Building a superpotential for a Coulomb-plus-logarithmic potential for bottomonium, one function at a time

In the continuum in three dimensions, H = −0.2∇² + V(r), in GeV and GeV⁻¹, for two quarks of mass 5, with V(r) = −0.3/r + 0.6 ln r. Bound the lowest level E with ℓ = 0 and with ℓ = 1 by factorizing H. Errors are relative to the kinetic energy.

Bounds are rounded outwards (lower ones down, upper ones up). Errors come from the printed numbers, unless stated otherwise.

For ℓ = 0 and any φ(r), let A = d/dr − 1/r + φ. On reduced radial functions H = 0.2A†A + L, where L = V + 0.2(φ′ + 2φ/r − φ²), so E ≥ inf L (Barta), as A†A ≥ 0. If the solution of Au = 0 has a finite norm and energy, it gives the upper bound ⟨L⟩. Maximizing inf L is a convex problem. Of 27 candidate terms, each step adds the one that does best and can be rounded and proved in interval arithmetic, with near ties going to the shorter formula. A few of the others, picked by rank, are compared with it, using unrounded and uncertified optima. The tables give each step's bounds, L at a few radii, and the time to round and prove the lower bound. Errors are measured from the middle of the node count's interval.

1. Alone, a constant leaves an error of 23%. Using 1/(2 + r) instead would make it 2.0 times as large, and using e^(−0.5r) instead would make it 2.3 times as large. With φ = 1.7, L = 0.38/r − 0.578 + 0.6 ln r ≥ −0.253, tightest at r ≈ 0.63. Here u = r exp(−1.7r).
2. Adding 1/(1 + r) removes 96% of the error. That gain would be 97% as large with e^(−r), 90% with r/(4 + r²) and under 1% with 1/r. With φ = 2.56 − 1.63/(1 + r), L = 0.724/r − 1.31072 + 0.6 ln r − 0.652/(r(1 + r)) + 1.66912/(1 + r) − 0.20538/(1 + r)² ≥ −0.1296, tightest at r ≈ 0.27 and 1.0. Here u = r (1 + r)^(1.63) exp(−2.56r).
3. Adding r/√(1 + r²) removes 74% of the error. That gain would be 53% as large with r e^(−5r), 14% with e^(−2r) and under 1% with 1/r. With φ = 3.2 − 2.313/(1 + r) − 0.4171r/√(1 + r²), L = 0.98/r − 2.048 + 0.6 ln r − 0.25026/√(1 + r²) + 0.533888r/√(1 + r²) − 0.9252/(r(1 + r)) + 2.96064/(1 + r) − 0.034794482r²/(1 + r²) − 0.38590092r/((1 + r)√(1 + r²)) − 0.6073938/(1 + r)² + 0.08342r²/(1 + r²)^(3/2) ≥ −0.1262, tightest at r ≈ 0.25, 0.68 and 1.5.

A validated node count gives −0.12501533 < E < −0.12501532, with a kinetic energy near 0.545.
step | lower | error | upper | error | L(0.1) | L(0.42) | L(0.79) | L(1.3) | L(2) | time
1 | −0.253 | 23% | −0.112 | 2.4% | 1.840 | −0.194 | −0.238 | −0.128 | 0.028 | 6 ms
2 | −0.1296 | 0.84% | −0.124966 | 0.0091% | −0.0319 | −0.1271 | −0.1284 | −0.1276 | −0.1079 | 30 ms
3 | −0.1262 | 0.22% | −0.1250095 | 0.0011% | −0.0813 | −0.1257 | −0.1261 | −0.1261 | −0.1244 | 50 ms

Refitting without one term multiplies the final unrounded error by 17 (a constant), 12 (1/(1 + r)) and 4.1 (r/√(1 + r²)). At step 3 the dual optimum (uncertified), the lowest-energy distribution that these terms can't rule out, puts probabilities 0.155, 0.530 and 0.315 at r ≈ 0.248, 0.657 and 1.54. Its ⟨r⟩ ≈ 0.872 and ⟨V⟩ ≈ −0.673 compare with the true 0.859 and −0.671.

For ℓ = 1, L = V + 0.2(φ′ + 4φ/r − φ²).

1. Alone, a constant leaves an error of 16%. Using 1/(5 + r) instead would make it 1.7 times as large, and using e^(−0.2r) instead would make it 1.9 times as large. With φ = 1.4, L = 0.82/r − 0.392 + 0.6 ln r ≥ 0.395, tightest at r ≈ 1.4. Here u = r² exp(−1.4r).
2. Adding 1/(2 + r) removes 98% of the error. That gain would be 98% as large with e^(−0.5r). With φ = 2.44 − 3.677/(2 + r), L = 1.652/r − 1.19072 + 0.6 ln r − 2.9416/(r(2 + r)) + 3.588752/(2 + r) − 1.9686658/(2 + r)² ≥ 0.4576, tightest at r ≈ 2.0. Here u = r² (2 + r)^(3.677) exp(−2.44r).
3. Adding r e^(−2r) removes 71% of the error. That gain would be 89% as large with r e^(−r²). With φ = 2.52 − 4.027/(2 + r) + 0.26r e^(−2r), L = 1.716/r − 1.27008 + 0.6 ln r − 3.2216/(r(2 + r)) + 4.059216/(2 + r) − 2.4379458/(2 + r)² + 0.26e^(−2r) − 0.36608r e^(−2r) + 0.418808r e^(−2r)/(2 + r) − 0.01352r²e^(−4r) ≥ 0.45852, tightest at r ≈ 1.0 and 2.4.

A validated node count gives 0.45890070 < E < 0.45890071, with a kinetic energy near 0.406.
step | lower | error | upper | error | L(0.4) | L(1) | L(1.6) | L(2.4) | L(4) | time
1 | 0.395 | 16% | 0.4679 | 2.2% | 1.108 | 0.428 | 0.403 | 0.475 | 0.645 | 4 ms
2 | 0.4576 | 0.32% | 0.458913 | 0.0030% | 0.4789 | 0.4583 | 0.4581 | 0.4583 | 0.4749 | 20 ms
3 | 0.45852 | 0.094% | 0.4589020 | 0.00032% | 0.46435 | 0.45853 | 0.45882 | 0.45853 | 0.46497 | 40 ms

At step 3 the dual optimum (uncertified), the lowest-energy distribution that these terms can't rule out, puts probabilities 0.5489 and 0.4511 at r ≈ 1.042 and 2.519. Its ⟨r⟩ ≈ 1.71 and ⟨V⟩ ≈ 0.0518 compare with the true 1.69 and 0.0530.

These factorizations alone put the excitation energy between 0.5835 and 0.5852.